Quantum Max Cut on a bipartite graph with 14 vertices and 25 edges

On 14 qubits, hᵢⱼ = (1 − SWAPᵢⱼ)/2 projects on a singlet. Bound the top eigenvalue λ of Σ hᵢⱼ over the 25 edges 1–2, 1–6, 2–3, 2–9, 2–12, 3–4, 3–8, 3–10, 3–13, 4–5, 4–9, 4–12, 5–6, 6–7, 6–11, 6–14, 7–8, 8–9, 8–12, 9–10, 9–13, 10–11, 10–12, 12–13, 13–14.

Bounds are rounded outwards (lower ones down, upper ones up). Percentages come from the printed bounds, and the share of λ that the cut achieves is rounded down.

Any state's score bounds λ from below. A maximum cut, {1,3,5,7,9,11,12,14} | {2,4,6,8,10,13}, takes every edge, and scores 25/2 as a product state. Singlets on the matching 2–12, 3–13, 4–5, 6–14, 7–8, 10–11 leave 1/4 on the other edges, and score 6 + 19/4 = 10.75.

From above, a star of d edges has Σh ≤ (d+1)/2, so the positive parts of 2⟨h⟩ − 1 form a fractional matching. Its dual, yᵢ + yⱼ ≥ 1 with y = 1 on {2,4,6,8,10,13} (0 elsewhere), gives λ ≤ (25 + 6)/2 = 15.5.

Squares of Hermitian operators are nonnegative, and expand by h² = h and {hᵢⱼ, hᵢₖ} = (hᵢⱼ + hᵢₖ − hⱼₖ)/2. Images are under the 720 symmetries generated by (10 13)(11 14), (7 11)(8 10), (9 12), (4 8)(5 7), (3 9) and (1 5)(2 4).
  (8 − 4h₁,₂ − 3(h₂,₃ + h₂,₉ + h₂,₁₂))² = 64 − 30h₁,₂ − 24(h₂,₃ + h₂,₉ + h₂,₁₂) − 6(h₁,₃ + h₁,₉ + h₁,₁₂) − 4.5(h₃,₉ + h₃,₁₂ + h₉,₁₂), weight 1, 5 images
  (3 − (h₂,₃ + h₃,₄ + h₃,₈ + h₃,₁₀ + h₃,₁₃))² = 9 − 3(h₂,₃ + h₃,₄ + h₃,₈ + h₃,₁₀ + h₃,₁₃) − 0.5(h₂,₄ + h₂,₈ + h₂,₁₀ + h₂,₁₃ + h₄,₈ + h₄,₁₀ + h₄,₁₃ + h₈,₁₀ + h₈,₁₃ + h₁₀,₁₃), weight 2, 3 images
  (3 − (h₁,₆ + h₅,₆ + h₆,₇ + h₆,₁₁ + h₆,₁₄))² = 9 − 3(h₁,₆ + h₅,₆ + h₆,₇ + h₆,₁₁ + h₆,₁₄) − 0.5(h₁,₅ + h₁,₇ + h₁,₁₁ + h₁,₁₄ + h₅,₇ + h₅,₁₁ + h₅,₁₄ + h₇,₁₁ + h₇,₁₄ + h₁₁,₁₄), weight 10
The weighted sum is ≥ 0, with constant 5×64 + 3×2×9 + 10×9 = 464. Dropping non-edges, each coefficient of −h should reach 30:
  1–2, 4–5, 7–8, 10–11, 13–14: 30
  1–6, 5–6, 6–7, 6–11, 6–14: 10×3 = 30
  15 edges like 2–3: 24 + 2×3 = 30
So λ ≤ 464/30 < 15.4667.

Diagonalization certifies 14.9297 ≤ λ ≤ 14.9298. Measured from the lower end, the stars are 3.8% off and these squares 3.6%. At level k of a hierarchy, a semidefinite program finds the best sum of squares of degree-k polynomials in Paulis or swaps:
  Pauli level 1 (10 moments): λ ≤ 25.0001, 67% off
  swap level 1 (75 moments): λ ≤ 15.0567, 0.85% off
  Pauli level 2 (75 moments, 0.1 s): λ ≤ 14.9735, 0.29% off

Uncertified ⟨h⟩ at swap level 1 (in brackets, the top eigenstate), for one edge of each symmetry class: 0.68 (0.67) on 1–2, 0.59 (0.58) on 1–6, 0.58 (0.58) on 2–3.

Total spin 7 scores 0. For each lower total spin S, the top eigenvalue, and its bound from swap level 1 with ⟨hS²⟩ = S(S+1)⟨h⟩ imposed:
  S = 6, irrep [13,1], dimension 14 − 1 = 13: x/2 ≈ 4.246, where x³ − 16x² + 72x − 70 = 0; bound 4.247
  S = 5, irrep [12,2], dimension 91 − 14 = 77: 7.596; bound 7.711
  S = 4, irrep [11,3], dimension 364 − 91 = 273: 10.596; bound 10.756
  S = 3, irrep [10,4], dimension 1001 − 364 = 637: 12.770; bound 12.931
  S = 2, irrep [9,5], dimension 2002 − 1001 = 1001: 14.023; bound 14.258
  S = 1, irrep [8,6], dimension 3003 − 2002 = 1001: 14.930; bound 15.049
  S = 0, irrep [7,7], dimension 3432 − 3003 = 429: 13.982; bound 14.212
Only S = 1 has a bound reaching λ.

By the printed squares alone, the cut achieves 12.5/15.4667 ≥ 80.8% of λ.